Bazley's bounds for a two-electron quantum dot, with screened Coulomb repulsion

Two electrons in ℝ² have H = ½(p₁² + p₂² + r₁² + r₂²) + V in oscillator units, with V = 50/(4r + r³) at distance r. E is the lowest level with relative angular momentum 1 (a triplet) and an unexcited centre of mass.

Bounds are rounded outwards (lower ones down, upper ones up). Gaps and other percentages come from the printed numbers.

Write the state as f(r) times the free r exp(−r²/4). On f, H = 3 + K + V, and means ⟨…⟩ have the weight r³ exp(−r²/2). Here Krᵏ = k rᵏ − k(k + 2) rᵏ⁻², so Kr² = −8 + 2r² and Kr⁴ = −24r² + 4r⁴. ⟨Krᵏ⟩ = 0 and ⟨r⟩ = μ = (3/2)√(π/2) ≈ 1.879971 give ⟨r²⟩ = 4, ⟨r³⟩ = 5μ, ⟨r⁴⟩ = 24, ⟨r⁵⟩ = 35μ, ⟨r⁶⟩ = 192, ⟨r⁷⟩ = 315μ, ⟨r⁸⟩ = 1920, ⟨r⁹⟩ = 3465μ and ⟨r¹¹⟩ = 45045μ.

K has eigenfunctions f₀ = 1, f₁ = 1 − (1/4)r² and f₂ = 1 − (1/2)r² + (1/24)r⁴, at 0, 2 and 4, and ⟨f₁²⟩ = ⟨1 − (1/2)r² + (1/16)r⁴⟩ = 1 − 2 + 3/2 = 1/2 and ⟨f₂²⟩ = ⟨1 − r² + (1/3)r⁴ − (1/24)r⁶ + (1/576)r⁸⟩ = 1 − 4 + 8 − 8 + 10/3 = 1/3. If P projects on the first n, Schwarz's inequality gives Bazley's V ≥ P(PV⁻¹P)⁻¹P. K plus this smaller operator is an n × n matrix with all other levels untouched, so its levels are lower bounds. V⁻¹ = (4r + r³)/50 needs
⟨f₀|4r + r³|f₀⟩ = ⟨4r + r³⟩ = 4μ + 5μ = 9μ
⟨f₀|4r + r³|f₁⟩ = ⟨4r − (1/4)r⁵⟩ = 4μ − (35/4)μ = −(19/4)μ
⟨f₁|4r + r³|f₁⟩ = ⟨4r − r³ − (1/4)r⁵ + (1/16)r⁷⟩ = 4μ − 5μ − (35/4)μ + (315/16)μ = (159/16)μ
⟨f₀|4r + r³|f₂⟩ = ⟨4r − r³ − (1/3)r⁵ + (1/24)r⁷⟩ = 4μ − 5μ − (35/3)μ + (105/8)μ = (11/24)μ
⟨f₁|4r + r³|f₂⟩ = ⟨4r − 2r³ − (1/12)r⁵ + (1/8)r⁷ − (1/96)r⁹⟩ = 4μ − 10μ − (35/12)μ + (315/8)μ − (1155/32)μ = −(541/96)μ
⟨f₂|4r + r³|f₂⟩ = ⟨4r − 3r³ + (1/3)r⁵ + (1/6)r⁷ − (5/144)r⁹ + (1/576)r¹¹⟩ = (2123/192)μ.
Normalized, V⁻¹ ≈ [[0.3384, −0.2526, 0.02985], [−0.2526, 0.7473, −0.5190], [0.02985, −0.5190, 1.247]], which is inverted before rounding.
n = 1 gives the level 50/(9μ) ≈ 2.955, but f₁ stays at 2, so only E − 3 ≥ 2.
For n = 2, inverting and adding K gives [[3.952, 1.336], [1.336, 3.790]], with lowest eigenvalue 3.871 − √(0.081² + 1.336²) ≈ 2.533 < 4, so E − 3 ≥ 2.532.
For n = 3, inverting and adding K gives [[4.3643, 1.9727, 0.7165], [1.9727, 4.7738, 1.1071], [0.7165, 1.1071, 5.2453]], with lowest eigenvalue 2.566 < 6, so E − 3 ≥ 2.566.

Rayleigh–Ritz in the same functions gives upper bounds. Here are the bounds on E − 3, with gaps relative to V's shift of this level, about 2.57.
n | lower | upper | gap
1 | 2.000 | 4.928 | 114%
2 | 2.532 | 2.623 | 3.5%
4 | 2.5706 | 2.5722 | 0.062%
8 | 2.5717237 | 2.5717323 | 0.00033%
16 | 2.5717300 | 2.5717318 | 7.0×10⁻⁵%
32 | 2.57173047 | 2.57173130 | 3.2×10⁻⁵%
The last step divides the gap by (7.0×10⁻⁵)/(3.2×10⁻⁵) ≈ 2.2 ≈ 2^1.1, and 71% of the rest is the lower bound's, measured from the middle of the final enclosure. Even functions miss the cusp f′(0)/f(0) = 25/6. Inner projections and Rayleigh–Ritz on 12 powers of r, odd ones included (60 ms), give 2.57173105564 ≤ E − 3 ≤ 2.57173105607. Altogether 5.57173105564 ≤ E ≤ 5.57173105607.